Ising model on the Shastry–Sutherland lattice, with J₁, J₂, J₅, W₁, W₂ and h

The infinite Shastry–Sutherland lattice has sites (1,−2), (−2,−1), (2,1), (−1,2), repeated with periods (6,0) and (0,6), with metric R² = x² + y². Each site has a spin σ = ±1, and H = Σ J σᵢσⱼ + Σ W σᵢσⱼσₖ − Σ h σᵢ, counting each pair once, with couplings labelled by symmetry class. W₁ acts on every image of the triangle (2,1), (−1,2), (1,4) (1 per site). W₂ acts on every image of the right triangle (1,−2), (2,1), (−1,2) (2 per site).

class | R² | example | pairs per site
1 | 8 | (4,−1) to (2,1) | 1/2
2 | 10 | (2,1) to (−1,2) | 2
5 | 34 | (1,−2) to (−4,1) | 2

Bound the ground-state energy per site, E₀, for (J₁, J₂, J₅, W₁, W₂, h) = (3, 1, 1, 1, −1, 11), (−4, −2, 1, −1, 1, 1), (10, 1, 6, −4, 3, 36), (20, 3, 2, −6, 2, 29) and (6, 1, 1, 2, −1, 2).

With spatial averages M = ⟨σ⟩, C = ⟨σᵢσⱼ⟩ and T = ⟨σᵢσⱼσₖ⟩, the energy per site is E = (1/2)J₁C₁ + 2J₂C₂ + 2J₅C₅ + W₁T₁ + 2W₂T₂ − hM. An inequality that holds in every state of a small cluster can be averaged over all the cluster's symmetry images. That makes it a linear constraint on these moments in any configuration, periodic or not. Below, a, b, c, … are the values on a cluster's sites, in order, and brackets give the classes of their pairs. Each step adds a constraint that the last optimum violates, and minimizes E again. The steps were picked from a wider search, with the final certificate known.

For (3, 1, 1, 1, −1, 11), E = −11M + (3/2)C₁ + 2C₂ + 2C₅ + T₁ − 2T₂. Term by term, E ≥ −39/2 at the moments (M, C₁, C₂, C₅, T₁, T₂) = (1, −1, −1, −1, −1, 1).
On the pair a (1,−2), b (−4,1) [in class 5], L₁ = ⟨(1−a)(1−b)⟩ = 1 − 2M + C₅ ≥ 0. It was −2 at the last optimum; now linear programming gives E ≥ −31/2 at (1, −1, −1, 1, −1, 1).
On (2,1), (−1,2) [in class 2], L₂ = ⟨(1−a)(1−b)⟩ = 1 − 2M + C₂ ≥ 0. It was −2; now E ≥ −23/2 at (1, −1, 1, 1, −1, 1).
On (4,−1), (2,1) [in class 1], L₃ = ⟨(1−a)(1−b)⟩ = 1 − 2M + C₁ ≥ 0. It was −2; now E ≥ −17/2 at (1, 1, 1, 1, −1, 1).
On the triangle a (2,1), b (−1,2), c (1,4) [bc in class 1; ab, ac in 2; abc in T₁], L₄ = ⟨(1+a)(1−b)(1−c)⟩ = 1 − M + C₁ − 2C₂ + T₁ ≥ 0. It was −2, but (1/3, −1/3, −1/3, −1/3, −1, 1) still reaches −17/2.
On (1,−2), (2,1), (−1,2) [ab in class 2; abc in T₂], ⟨(1−a)(1−b)(1−c) + (1+a)(1+b)(1−c)⟩ = 2 − 2M + 2C₂ − 2T₂, so L₅ = 1 − M + C₂ − T₂ ≥ 0. It was −2/3; now E ≥ −43/6 at (1/3, −1/3, −1/3, −1/3, −1, 1/3).
On a (4,−1), b (2,1), c (−1,2), d (1,4) [ab, cd in 1; bc, bd in 2; ac, ad in 5], ⟨(a+b+c+d−1)²⟩ = 5 − 8M + 4C₁ + 4C₂ + 4C₅ ≥ 1, as the sum is odd, so L₆ = 1 − 2M + C₁ + C₂ + C₅ ≥ 0. It was −2/3; now E ≥ −7 at (1/2, 0, 0, 0, −1/2, 1/2).
The certificate is E + 7 = (7/4)L₁ + (7/4)L₂ + (1/4)L₃ + L₄ + 2L₅ + (1/4)L₆, in which no term is negative. From above, a search of periodic cells suggests σ = −1 only where x + y ≡ 1, 11 mod 12 (8-site cell). Per cell 2 of 4, 8 of 16 and 8 of 16 pairs are antiparallel, which matches the optimum, so E₀ = −7.
Relative to the ordering energy (a uniformly random configuration’s energy minus this one’s), 7, the gap went 179%, 121%, 64%, 21%, 21%, 2.4%, 0, and dropping one constraint reopens it to 50% (L₁), 21% (L₂), 3.1% (L₃), 21% (L₄), 15% (L₅) or 2.4% (L₆). For general couplings the multipliers are (4J₅ + h − J₁ − 4J₂ − 3W₁ − 2W₂)/4 on L₁, (4J₂ + 5W₁ + 6W₂ + h − J₁ − 4J₅)/4 on L₂, (J₁ − 4J₂ − 4J₅ − 7W₁ − 2W₂ + h)/4 on L₃, W₁ on L₄, −2W₂ on L₅ and (J₁ + 4J₂ + 4J₅ + 3W₁ + 2W₂ − h)/4 on L₆. Varying h alone, the proof holds for 10 ≤ h ≤ 12. Above 12 the structure is beaten by σ = +1 everywhere, with moments (1, 1, 1, 1, 1, 1).

For (−4, −2, 1, −1, 1, 1), E = −M − 2C₁ − 4C₂ + 2C₅ − T₁ + 2T₂. With L₁ to L₆, E ≥ −11 at (0, 1, 1, −1, 1, −1).
On (4,−1), (2,1), (−1,2) [ab in 1; bc in 2; ac in 5], (a−b+c)² ≥ 1 gives L₇ = 1 − C₁ − C₂ + C₅ ≥ 0. It was −2; now E ≥ −8 at (1, 1, 1, 1, 1, −1).
On (1,−2), (2,1), (−1,2) [bc in class 2; abc in T₂], ⟨(1−a)(1−b)(1+c) + (1−a)(1+b)(1−c)⟩ = 2 − 2M − 2C₂ + 2T₂, so L₈ = 1 − M − C₂ + T₂ ≥ 0. It was −2; now E ≥ −6 at (−1, 1, 1, 1, 1, −1).
On the sites of L₄, L₉ = ⟨(1−a)(1+b)(1+c)⟩ = 1 + M + C₁ − 2C₂ − T₁ ≥ 0. It was −2; now E ≥ −16/3 at (−1/3, 1, 1/3, 1/3, 1, −1).
On (2,1), (−1,2), (1,4) [bc in class 1; abc in T₁], ⟨(1+a)(1−b)(1+c) + (1+a)(1+b)(1−c)⟩ = 2 + 2M − 2C₁ − 2T₁, so L₁₀ = 1 + M − C₁ − T₁ ≥ 0. It was −4/3; now E ≥ −5 at (0, 0, 0, −1, 1, −1).
On (4,−1), (−1,2), (1,4) [bc in 1; ab, ac in 5], (a+b+c)² ≥ 1 gives L₁₁ = 1 + C₁ + 2C₅ ≥ 0. It was −1; now E ≥ −24/5 at (1/5, 1/5, 1/5, −3/5, 1, −3/5).
On a (4,−1), b (2,1), c (−1,2), d (1,4), add these lines, whose means follow the arrows:
  b − (c + d) − 2a → −3M
  cd − 2ab → −C₁
  −(bc + bd) → −2C₂
  2(ac + ad) → 4C₅
  −bcd → −T₁
Over 2⁴ states the least sum is −3, so L₁₂ = 3 − 3M − C₁ − 2C₂ + 4C₅ − T₁ ≥ 0. It was −8/5, but (−1/5, 1/5, 1/5, −3/5, 3/5, −1) still reaches −24/5.
On the square a (1,−2), b (−2,−1), c (2,1), d (−1,2), add:
  ab + ac + bd + cd → 4C₂
  2(abc + abd + acd + bcd) → 8T₂
Over 2⁴ states the least sum is −4, so L₁₃ = 1 + C₂ + 2T₂ ≥ 0. It was −4/5; now E ≥ −14/3 at (0, 1/3, 1/3, −1/3, 2/3, −2/3).
The certificate is E + 14/3 = (5/3)L₇ + (5/3)L₈ + (1/3)L₉ + (7/12)L₁₀ + (1/12)L₁₂ + (1/6)L₁₃. Take σ = −1 only where x − y ≡ 0, 2, 4, 6 mod 9 (12-site cell). Per cell 2 of 6, 8 of 24 and 16 of 24 pairs are antiparallel, which matches the optimum, so E₀ = −14/3.
Relative to the ordering energy, 14/3, the gap went 136%, 71%, 29%, 14%, 7.1%, 2.9%, 2.9%, 0, and dropping one constraint reopens it to 71% (L₇), 71% (L₈), 14% (L₉), 10% (L₁₀), 2.9% (L₁₂) or 2.9% (L₁₃). As M = (1/2)L₇ − (1/2)L₈ + (1/4)L₉ − (1/8)L₁₀ − (1/8)L₁₂ + (1/4)L₁₃, any configuration within ε of E₀ has −(3/2)ε ≤ M ≤ (3/2)ε.

For (10, 1, 6, −4, 3, 36), E = −36M + 5C₁ + 2C₂ + 12C₅ − 4T₁ + 6T₂. With L₁ to L₁₃, E ≥ −25 at (1/2, 0, 0, 0, 1, −1/2).
On the sites of L₄, L₁₄ = ⟨(1−a)(1−b)(1−c)⟩ = 1 − 3M + C₁ + 2C₂ − T₁ ≥ 0. It was −3/2; now E ≥ −143/7 at (2/7, −1/7, 1/7, −3/7, 2/7, −4/7).
On a (−2,−1), b (4,−1), c (−4,1), d (2,1), e (−1,2), f (1,4), add:
  −(c + d) − 2e − 3(a + f) − 4b → −14M
  2bd + ac + ef → 4C₁
  ae + ce − (de + df) → 0, in class 2
  2(af + be + bf + cf) → 8C₅
  2ab − 2cd → 0, in a further class 6, with R² = 36
  def − ace → 0
  2ade → 2T₂
Over 2⁶ states the least sum is −8, so L₁₅ = 4 − 7M + 2C₁ + 4C₅ + T₂ ≥ 0. It was −4/7; now E ≥ −179/9 at (1/3, 1/9, 1/9, −1/3, 1/3, −5/9).
The certificate is E + 179/9 = (58/9)L₁ + (9/2)L₈ + (4/9)L₁₂ + (5/18)L₁₃ + (32/9)L₁₄ + (17/18)L₁₅. Take σ = −1 only at (10,−7), (1,−2), (−2,−1), (10,−1), (2,1), (8,1), (−1,2), (8,7), (−7,8), (−1,8), (1,10), (7,10), with periods (18,0), (0,18) (36-site cell). Per cell 8 of 18, 32 of 72 and 48 of 72 pairs are antiparallel, which matches the optimum, so E₀ = −179/9.
Relative to the ordering energy, 179/9, the gap went 26%, 2.7%, 0, and dropping one constraint reopens it to 8.9% (L₁), 36% (L₈), 3.6% (L₁₂), 1.7% (L₁₃), 26% (L₁₄) or 2.7% (L₁₅). The simpler choice of σ = −1 only where x + y ≡ 1 mod 3 (4-site cell) has moments (1/2, 0, 0, 0, −1/2, −1/2), so the certificate's nonzero term is L₁₂ = 2, and it lies (4/9)·2 = 8/9 above the lower bound.

For (20, 3, 2, −6, 2, 29), E = −29M + 10C₁ + 6C₂ + 4C₅ − 6T₁ + 4T₂. With L₁ to L₁₅, E ≥ −15 at (3/7, −1/7, 3/7, −1/7, 3/7, −1/7).
The certificate is E + 15 = L₄ + 3L₈ + (3/4)L₉ + (25/4)L₁₄ + L₁₅. Take σ = −1 only where 4x + 3y ≡ 1, 2, 7, 10, 14, 17, 22, 23 mod 30 (20-site cell). Per cell 8 of 10, 16 of 40 and 24 of 40 pairs are antiparallel, and the moments are (1/5, −3/5, 1/5, −1/5, 1/5, −3/5), so E₀ = −15.
Relative to the ordering energy, 15, dropping one constraint reopens the gap to 27% (L₈), 5.3% (L₉), 50% (L₁₄) or 4.4% (L₁₅). Dropping just L₄ costs nothing. The simpler choice of σ = −1 only where x + y ≡ 1 mod 3 (4-site cell) has moments (1/2, 0, 0, 0, −1/2, −1/2), so the certificate's nonzero term is L₉ = 2, and it lies (3/4)·2 = 3/2 above the lower bound.

For (6, 1, 1, 2, −1, 2), E = −2M + 3C₁ + 2C₂ + 2C₅ + 2T₁ − 2T₂. With L₁ to L₁₅, E ≥ −7 at (−1/5, −1, −2/5, 0, −1, 4/5).
On (2,1), (−1,2), (1,4) [bc in 1; ab, ac in 2], (a+b+c)² ≥ 1 gives L₁₆ = 1 + C₁ + 2C₂ ≥ 0. It was −4/5; now E ≥ −31/5 at (−1/5, −3/5, −1/5, −1/5, −1, 1).
On the sites of L₄, L₁₇ = ⟨(1+a)(1+b)(1+c)⟩ = 1 + 3M + C₁ + 2C₂ + T₁ ≥ 0. It was −8/5; now E ≥ −37/7 at (1/7, −1/7, −1/7, −3/7, −1, 5/7).
On a (1,−2), b (−2,−1), c (−4,1), d (2,1), e (−1,2), f (1,4), add:
  −(c + f) → −2M
  bc + ef → 2C₁
  ab + ad + ce + df → 4C₂
  2cf → 2C₅
  bce + def → 2T₁
  −(abe + ade) − 2bde → −4T₂
Over 2⁶ states the least sum is −4, so L₁₈ = 2 − M + C₁ + 2C₂ + C₅ + T₁ − 2T₂ ≥ 0. It was −10/7; now E ≥ −4 at (0, −1, 0, 0, 0, 1/2).
The certificate is E + 4 = (2/3)L₄ + (2/3)L₆ + (1/6)L₁₁ + (1/3)L₁₇ + L₁₈ + (1/6)(1 + C₁). Take σ = −1 only at (4,−7), (5,−4), (1,−2), (−2,−1), (−10,1), (2,1), (−7,2), (1,4), with periods (6,6), (12,−12) (16-site cell). Per cell 8 of 8, 16 of 32 and 16 of 32 pairs are antiparallel, which matches the optimum, so E₀ = −4.
Relative to the ordering energy, 4, the gap went 75%, 55%, 32%, 0, and dropping one constraint reopens it to 25% (L₄), 6.6% (L₆), 5.0% (L₁₁), 6.3% (L₁₇) or 32% (L₁₈). For general couplings the multipliers are (7W₁ + 4W₂ + h − 4J₂)/12 on L₄, (2J₂ + W₁ + 4W₂ + h)/3 on L₆, (6J₅ − 2J₂ − W₁ − W₂ − h)/6 on L₁₁, (4J₂ + 5W₁ + 8W₂ − h)/12 on L₁₇, −W₂ on L₁₈ and (3J₁ − 2J₂ − 6J₅ − 7W₁ − 7W₂ − h)/6 on (1 + C₁). Varying h alone, the proof holds for 0 ≤ h ≤ 3.

The searches whose results were kept took 0.6 s.